Building the Kantorovich potential of five electrons on 9 sites of a honeycomb lattice

A finite lattice model has five electrons, at most two per site. Along two unit vectors at 60°, the sites are A (3,0), B (1,1), C (2,1), D (4,1), E (5,1), F (0,2), G (2,2), H (3,2), J (0,3):

      A
   B C   D E
  F   G H
   J

The Coulomb pair energy 60/r is rounded to w = 60, 35, 30, 23, 20, 17, 17, 15, 14, 13 at squared distances r² = 1, 3, 4, 7, 9, 12, 13, 16, 19, 21. A pair on one site has w = 120. The mean occupations are ρ = A 0.4, B 0.2, C 0.3, D 1.9, E 0.7, F 0.2, G 0.4, H 0.7, J 0.2. A plan is a mixture of configurations (lists of occupied sites) with these means, and V is the least mean repulsion of any plan. No quantum state with these occupations has less.

The pair energies are
    A   B   C   D   E   F   G   H   J
A 120  35  60  35  23  23  35  30  20
B     120  60  20  15  60  35  23  35
C         120  30  20  35  60  35  30
D             120  60  17  35  60  17
E                 120  13  23  35  14
F                     120  30  20  60
G                         120  60  35
H                             120  23
J                                 120

Given any potential u on the sites, call a configuration's repulsion minus its sum of u its net energy. If c is the lowest of the 882 net energies, averaging gives V ≥ c + Σ u_i ρ_i. Start from the Hartree potential Σ_j w_ij ρ_j, rounded: u = A 199, B 154, C 205, D 360, E 255, F 135, G 225, H 282, J 132. The lowest is CDDEH, with c = 510 − 205 − 360 − 360 − 255 − 282 = −952, so V ≥ −952 + 1375.2 = 423.2.

If every lowest configuration has at most k electrons in a set S, but ρ(S) > k, raising u on S by δ gains δ(ρ(S) − k), until a fuller configuration ties. Each step scans many sets for an S with a large gain. It lists the configurations that are lowest, then one that ties with them soonest and its present net energy.
1. S = ABFJ has ρ = 1 but gets none from CDDEH. ADDEG has 1 there, at 461 − 199 − 360 − 360 − 255 − 225 = −938, so δ = 14. Now u = (213, 168, 205, 360, 255, 149, 225, 282, 146), c = −952, V ≥ 437.2.
2. S = FGHJ has ρ = 1.5 but gets 1 from ADDEG, ADDEH, BDDEH, CDDEH. ADDFH has 2 there, at 417 − 213 − 360 − 360 − 149 − 282 = −947, so δ = 5. Now u = (213, 168, 205, 360, 255, 154, 230, 287, 151), c = −957, V ≥ 439.7.
3. S = BCFGJ has ρ = 1.3 but gets at most 1 from ADDEG, ADDEH, ADDFH, BDDEH, CDDEH. BDDEG has 2 there, at 423 − 168 − 360 − 360 − 255 − 230 = −950, so δ = 7. Now u = (213, 175, 212, 360, 255, 161, 237, 287, 158), c = −964, V ≥ 441.8.
4. S = GHJ has ρ = 1.3 but gets 1 from ADDEG, ADDFH, BDDEG, BDDEH, CDDEH. ADDHJ has 2 there, at 417 − 213 − 360 − 360 − 287 − 158 = −961, so δ = 3. Now u = (213, 175, 212, 360, 255, 161, 240, 290, 161), c = −967, V ≥ 442.7.
5. S = GH has ρ = 1.1 but gets 1 from ADDEG, ADDFH, ADDHJ, BDDEG, BDDEH, CDDEH. ADEGH has 2 there, at 396 − 213 − 360 − 255 − 240 − 290 = −962, so δ = 5. Now u = (213, 175, 212, 360, 255, 161, 245, 295, 161), c = −972, V ≥ 443.2.
6. S = EFJ has ρ = 1.1 but gets 1 from ADDEG, ADDFH, ADDHJ, ADEGH, BDDEG, BDDEH, CDDEH. DDEFG has 2 there, at 410 − 360 − 360 − 255 − 161 − 245 = −971, so δ = 1. Now u = (213, 175, 212, 360, 256, 162, 245, 295, 162), c = −973, V ≥ 443.3.

The lowest configurations can now be mixed into ρ, and such a plan attains the bound:
probability | configuration | repulsion | sum of u
0.3 | CDDEH | 30 + 30 + 20 + 35 + 120 + 60 + 60 + 60 + 60 + 35 = 510 | 1483
0.2 | ADDHJ | 35 + 35 + 30 + 20 + 120 + 60 + 17 + 60 + 17 + 23 = 417 | 1390
0.2 | BDDEG | 20 + 20 + 15 + 35 + 120 + 60 + 35 + 60 + 35 + 23 = 423 | 1396
0.1 | ADDFH | 35 + 35 + 23 + 30 + 120 + 17 + 60 + 17 + 60 + 20 = 417 | 1390
0.1 | ADEGH | 35 + 23 + 35 + 30 + 60 + 35 + 60 + 23 + 35 + 60 = 396 | 1369
0.1 | DDEFG | 120 + 60 + 17 + 35 + 60 + 17 + 35 + 13 + 23 + 30 = 410 | 1383
Hence V = 0.3·510 + 0.2·417 + 0.2·423 + 0.1·417 + 0.1·396 + 0.1·410 = 443.3, which is 244.16 below the mean field, ½Σ_ij w_ij ρ_i ρ_j = 687.46. Relative to that 244.16, the gap was 8.2% initially, 2.5% after step 1, 0.61% after step 3 and 0.041% after step 5.

Other starting points would have given:
trial potential | u, rounded | lowest | V ≥ | gap
zero | 0, 0, 0, 0, 0, 0, 0, 0, 0 | ABEHJ | 253 | 78%
the Fermi–Amaldi potential, 4/5 of Σ_j w_ij ρ_j | 159, 123, 164, 288, 204, 108, 180, 226, 106 | ADEFH | 431.4 | 4.9%
the potential of ρ less the one unit of charge nearest the site (its own first) | 123, 89, 127, 240, 153, 74, 141, 180, 75 | ADEFH, ADEHJ | 426.4 | 6.9%